Replacing the long-range repulsion in an 11-dot piece of the triangular lattice by a short-range lower bound

The dots, with one orbital each, lie on a triangular grid:

 1   2   3
       4   5   6   7
             8   9  10
              11

The 17 nearest-neighbour bonds are 1–2–…–7, 8–9–10, 2–4, 3–5, 5–8, 6–8, 6–9, 7–9, 7–10, 8–11 and 9–11. The Hamiltonian is H = −t Σ hᵢⱼ + U Σ nᵢ↑nᵢ↓ + Σ Vᵢⱼnᵢnⱼ, where hᵢⱼ = Σσ (c†ᵢσ cⱼσ + h.c.) hops along a bond. Here t = 1 and U = 6, so energies are in units of t. The last sum has each pair of dots once. At r spacings apart, Vᵢⱼ is 1.6/r rounded to 0.01.

E₀ is the lowest energy of this finite extended Hubbard model with four electrons. How much of the repulsion can a short-range model keep, while staying below it as an operator?

Bounds are rounded outwards (lower ones down, upper ones up), and the uniform repulsion W is rounded down. Errors come from the printed numbers.

Up to one-body terms the repulsion is ½Σᵢⱼ Vᵢⱼnᵢnⱼ, with Vᵢᵢ = U. Some of its rows are:
dot 1: 6.00, 1.60, 0.80, 0.92, 0.60, 0.44, 0.35, 0.46, 0.37, 0.30, 0.37
dot 2: 1.60, 6.00, 1.60, 1.60, 0.92, 0.60, 0.44, 0.60, 0.46, 0.37, 0.44
dot 3: 0.80, 1.60, 6.00, 1.60, 1.60, 0.92, 0.60, 0.80, 0.60, 0.46, 0.53
dot 4: 0.92, 1.60, 1.60, 6.00, 1.60, 0.80, 0.53, 0.92, 0.60, 0.44, 0.60
dot 5: 0.60, 0.92, 1.60, 1.60, 6.00, 1.60, 0.80, 1.60, 0.92, 0.60, 0.80
dot 6: 0.44, 0.60, 0.92, 0.80, 1.60, 6.00, 1.60, 1.60, 1.60, 0.92, 0.92

Put xᵢ = nᵢ − ρᵢ, with ρ = (0.35, 0.51, 0.43, 0.43, 0.3, 0.31, 0.35, 0.31, 0.49, 0.29, 0.23) rounded from the density of H's numerical ground state, so that Σxᵢ = 0; all eigenvalues below are on such neutral vectors. If V − W is positive semidefinite on them, dropping ½x·(V − W)x can only lower the energy. This is Onsager's argument, and it leaves the repulsion W and a one-body potential. The simpler model's ground state, tried in the full H, also gives an upper bound. A uniform on-site W can be as large as V's least eigenvalue, 3.785, whose charge pattern is (0.10, −0.35, 0.28, 0.27, −0.61, 0.37, −0.16, 0.24, −0.31, 0.17, −0.02). With W = 3.78, the dropped term's mean in H's numerical ground state is spread over V's eigenvectors as follows.

eigenvalue v | ⟨x²⟩ along it | ½(v − 3.78)⟨x²⟩
3.785 | 0.3427 | 0.001
3.946 | 0.3216 | 0.027
4.039 | 0.3693 | 0.048
4.200 | 0.3253 | 0.068
4.360 | 0.3510 | 0.102
4.488 | 0.3179 | 0.113
5.104 | 0.2626 | 0.174
5.728 | 0.2182 | 0.213
6.290 | 0.2003 | 0.251
8.636 | 0.0462 | 0.112

A small semidefinite program then chooses, for each of three ranges, a W that is positive semidefinite on neutral vectors and makes that mean nearly least, and V − W ⪰ 0 is checked exactly after rounding. The longest-ranged W is not shown. The table has each entry where some W isn't 0.

dot or pair | V | W on-site | W up to one bond
1 | 6.00 | 4.83 | 5.40
2 | 6.00 | 3.46 | 4.94
3 | 6.00 | 4.19 | 4.60
4 | 6.00 | 4.39 | 4.34
5 | 6.00 | 3.40 | 4.57
6 | 6.00 | 3.50 | 4.68
7 | 6.00 | 4.20 | 5.08
8 | 6.00 | 4.01 | 4.75
9 | 6.00 | 3.98 | 4.86
10 | 6.00 | 4.03 | 5.02
11 | 6.00 | 4.09 | 4.97
1–2 | 1.60 | 0 | 0.85
2–3 | 1.60 | 0 | 0.47
2–4 | 1.60 | 0 | 0.35
3–4 | 1.60 | 0 | 0.19
3–5 | 1.60 | 0 | 0.42
4–5 | 1.60 | 0 | 0.32
5–6 | 1.60 | 0 | 0.51
5–8 | 1.60 | 0 | 0.44
6–7 | 1.60 | 0 | 0.58
6–8 | 1.60 | 0 | 0.49
6–9 | 1.60 | 0 | 0.50
7–9 | 1.60 | 0 | 0.63
7–10 | 1.60 | 0 | 0.81
8–9 | 1.60 | 0 | 0.52
8–11 | 1.60 | 0 | 0.64
9–10 | 1.60 | 0 | 0.65
9–11 | 1.60 | 0 | 0.59

Each interacting model's energy is certified by Cholesky factorization in every spin sector, in about 0.8 s. The best determinant found, which breaks spin symmetry with |n↑ − n↓| up to 0.43, gives −4.870, which is 0.636 above the last row's upper bound. Errors are measured from that bound, as shares of this correlation energy.

W | largest eigenvalue of V − W | dropped term's mean in H's state | Σ⟨nᵢ↑nᵢ↓⟩ in the simpler model | E₀ ≥ | E₀ ≤ | lower bound's error
none (Hartree) | 8.64 | 6.315 | 0.37 | −12.382 | −4.554 | 1081%
uniform on-site | 4.86 | 1.109 | 0.17 | −6.670 | −5.442 | 183%
on-site | 4.61 | 0.803 | 0.17 | −6.369 | −5.435 | 136%
up to one bond | 2.45 | 0.233 | 0.15 | −5.747 | −5.499 | 38%
up to two bonds | 0.20 | 0.078 | 0.15 | −5.585 | −5.506 | 12%
all of V | 0.00 | 0.000 | 0.14 | −5.507 | −5.506 | –

Cutting V off in the fluctuations x, while keeping the one-body potential, isn't safe. Taking U alone or U and the bonds' Vᵢⱼ as W leaves least eigenvalues of −2.22 and −2.28 in V − W, and gives energies of about −3.607 and −5.291, both above E₀.